Free energy of the Ising antiferromagnet in a field on a two-dimensional net with coordination 3, 4, 5 and 6

The infinite net has sites A, B, C and D in each cell (x,y). The bonds are A–A(0,1), A–B(1,0), A–D, A–D(0,−1), B–B(0,1), B–C, B–C(0,−1), B–C(0,1), C–D and their translates, where a bare letter means cell 0. Each site has a spin + or −, and δᵢⱼ is 1 for equal spins and 0 otherwise, while uᵢ is 1 for + and 0 for −. The Boltzmann weight has a factor (1/2)^δᵢⱼ for each bond and 3^uᵢ for each site. Up to a shift of the energy's zero, that is H = −ΣJσᵢσⱼ − hΣσᵢ with βJ = −0.347 and βh = 0.549. Z sums these weights on a box of N sites with free boundaries. Bound p = lim (ln Z)/N, which is −βf per site.

Bounds are rounded outwards (lower ones down, upper ones up). Gaps and percentages come from the printed numbers.

Label sublattices by y mod 2, and give the states +, − independent probabilities (7/9, 2/9) on A₀ and B₁; (3/8, 5/8) on A₁; (2/7, 5/7) on B₀; (3/5, 2/5) on C₀; (3/4, 1/4) on C₁; (2/3, 1/3) on D₀; (5/8, 3/8) on D₁. By Gibbs–Bogoliubov, p is at least any state's entropy plus its mean log weight, here 0.6066 + 1.0765 ln(1/2) + 0.6072 ln 3, so p ≥ 0.5275.

Order the sites by y, then x, then letter, and write the weight as a product of one factor W per site, which depends on that site and on a few earlier ones, its shield. Summing over the last site turns its W into a number R(shield), and so on backwards, so each site multiplies Z by between min R and max R. Moving a positive factor from some sites in one W to their translates in another leaves p unchanged, and can make R more even. Each site is numbered 0, and its shield 1, 2, … is the first k of its list, but always includes those before the semicolon, with which it interacts.
A: D(0,−1), A(0,−1); B(1,−1), C(1,−1), B(0,−1), A(−1,0), C(0,−1), A(1,−1), D(1,−1), D(−1,0)
B: A(−1,0), C(0,−1), B(0,−1); A, D(−1,0), B(−1,0), B(1,−1), C(1,−1), C(−1,0), A(−2,0)
C: B, B(0,−1); A, A(−1,0), D(−1,0), B(1,−1), B(−1,0), C(1,−1), C(−1,0), A(−2,0)
D: C, A; B(1,−1), C(1,−1), B, A(−1,0), D(−1,0), A(1,−1), D(1,−1), B(2,−1)

With nothing moved, only the sites that interact with site 0 matter.
A: W = (1/2)^(δ₀₁ + δ₀₂) · 3^u₀, so R(++) = 3/4 + 1 = 7/4, R(+−) = R(−+) = 3/2 + 1/2 = 2, R(−−) = 3 + 1/4 = 13/4.
B: W = (1/2)^(δ₀₁ + δ₀₂ + δ₀₃) · 3^u₀, so R(+++) = 3/8 + 1 = 11/8, R(++−) = R(+−+) = R(−++) = 3/4 + 1/2 = 5/4, R(+−−) = R(−+−) = R(−−+) = 3/2 + 1/4 = 7/4, R(−−−) = 3 + 1/8 = 25/8.
C: W = (1/2)^(δ₀₁ + δ₀₂) · 3^u₀, so R(++) = 3/4 + 1 = 7/4, R(+−) = R(−+) = 3/2 + 1/2 = 2, R(−−) = 3 + 1/4 = 13/4.
D: W = (1/2)^(δ₀₁ + δ₀₂) · 3^u₀, so R(++) = 3/4 + 1 = 7/4, R(+−) = R(−+) = 3/2 + 1/2 = 2, R(−−) = 3 + 1/4 = 13/4.
Hence 7/4 × 5/4 × 7/4 × 7/4 ≤ e^(4p) ≤ 13/4 × 25/8 × 13/4 × 13/4, and 0.475 ≤ p ≤ 1.169.

At k = 2, move factors from 1,2 of A to 0,2 of D; 1,2 of C to 0,3 of B; 2 of A to 0 of A; 1 of B to 0 of A; 2 of B to 0 of C; 2 of D to 0 of A and 1 of D to 0 of C.
A: W = (1/2)^(δ₀₁ + δ₀₂) · 3^u₀ · (4/5)^(u₀ + δ₁₂) · (7/8)^(u₀ − u₂) · (7/10)^u₀, so R(++) = 42/125 + 32/35 = 1094/875, R(+−) = 147/200 + 1/2 = 247/200, R(−+) = 21/25 + 4/7 = 247/175, R(−−) = 147/125 + 1/5 = 172/125.
B: W = (1/2)^(δ₀₁ + δ₀₂ + δ₀₃) · 3^u₀ · (7/5)^δ₀₃ · (10/7)^(u₁ + u₂), so R(+++) = 15/14 + 100/49 = 305/98, R(++−) = 75/49 + 10/7 = 145/49, R(+−+) = R(−++) = 3/2 + 5/7 = 31/14, R(+−−) = R(−+−) = 15/7 + 1/2 = 37/14, R(−−+) = 21/10 + 1/4 = 47/20, R(−−−) = 3 + 7/40 = 127/40.
C: W = (1/2)^(δ₀₁ + δ₀₂) · 3^u₀ · (5/7)^(u₀ + δ₁₂) · (7/10)^u₀, so R(++) = 15/56 + 5/7 = 55/56, R(+−) = R(−+) = R(−−) = 3/4 + 1/2 = 5/4.
D: W = (1/2)^(δ₀₁ + δ₀₂) · 3^u₀ · (5/4)^(u₂ + δ₀₂) · (7/5)^u₁, so R(++) = 105/64 + 7/4 = 217/64, R(+−) = 21/10 + 7/8 = 119/40, R(−+) = 75/32 + 5/8 = 95/32, R(−−) = 3 + 5/16 = 53/16.
Hence 247/200 × 31/14 × 55/56 × 95/32 ≤ e^(4p) ≤ 247/175 × 127/40 × 5/4 × 217/64, and 0.519 ≤ p ≤ 0.737.

Next, arbitrary moved factors are optimized for each side separately, the lower one by a local search. The upper bound is then the Markov entropy decomposition, which replaces the entropy per site by that of a site given its shield. Gaps are relative to Δ = p − 0.4627, the gain over uniformly random states, which is 0.163 at the midpoint of the best bounds.
k | shield states | p ≥ | p ≤ | gap/Δ | time
2 | 20 | 0.590 | 0.660 | 43% | 0.1 s
3 | 32 | 0.600 | 0.649 | 30% | 0.1 s
4 | 64 | 0.616 | 0.635 | 12% | 0.1 s
5 | 128 | 0.6239 | 0.6274 | 2.1% | 0.2 s
6 | 256 | 0.6243 | 0.6270 | 1.7% | 0.2 s
7 | 512 | 0.6250 | 0.6265 | 0.92% | 0.4 s
8 | 1,024 | 0.62539 | 0.62615 | 0.47% | 1 s
9 | 2,048 | 0.62551 | 0.62609 | 0.36% | 3 s
10 | 4,096 | 0.62572 | 0.62590 | 0.11% | 16 s

The Bethe approximation, 0.6449, lies 12% of Δ above the best upper bound. At k = 7, the upper bound is 1.169 with nothing moved, 0.7779 with one-site factors, 0.6304 with pairs, 0.6266 with triples and 0.6265 with four-site factors, as with all factors.

The local distribution that attains the k = 10 upper bound has, uncertified, ⟨δᵢⱼ⟩ = 0.396 and ⟨uᵢ⟩ = 0.596, against 0.478 and 0.607 in the product state. With the weight 3^(uᵢ) changed to w^(uᵢ), w = 20/7 gives p ≤ 0.59690 and w = 63/20 gives p ≤ 0.65510. As p is convex in ln w, with slope ⟨uᵢ⟩, chords to p ≥ 0.62572 prove 0.590 ≤ ⟨uᵢ⟩ ≤ 0.603, averaged over sites.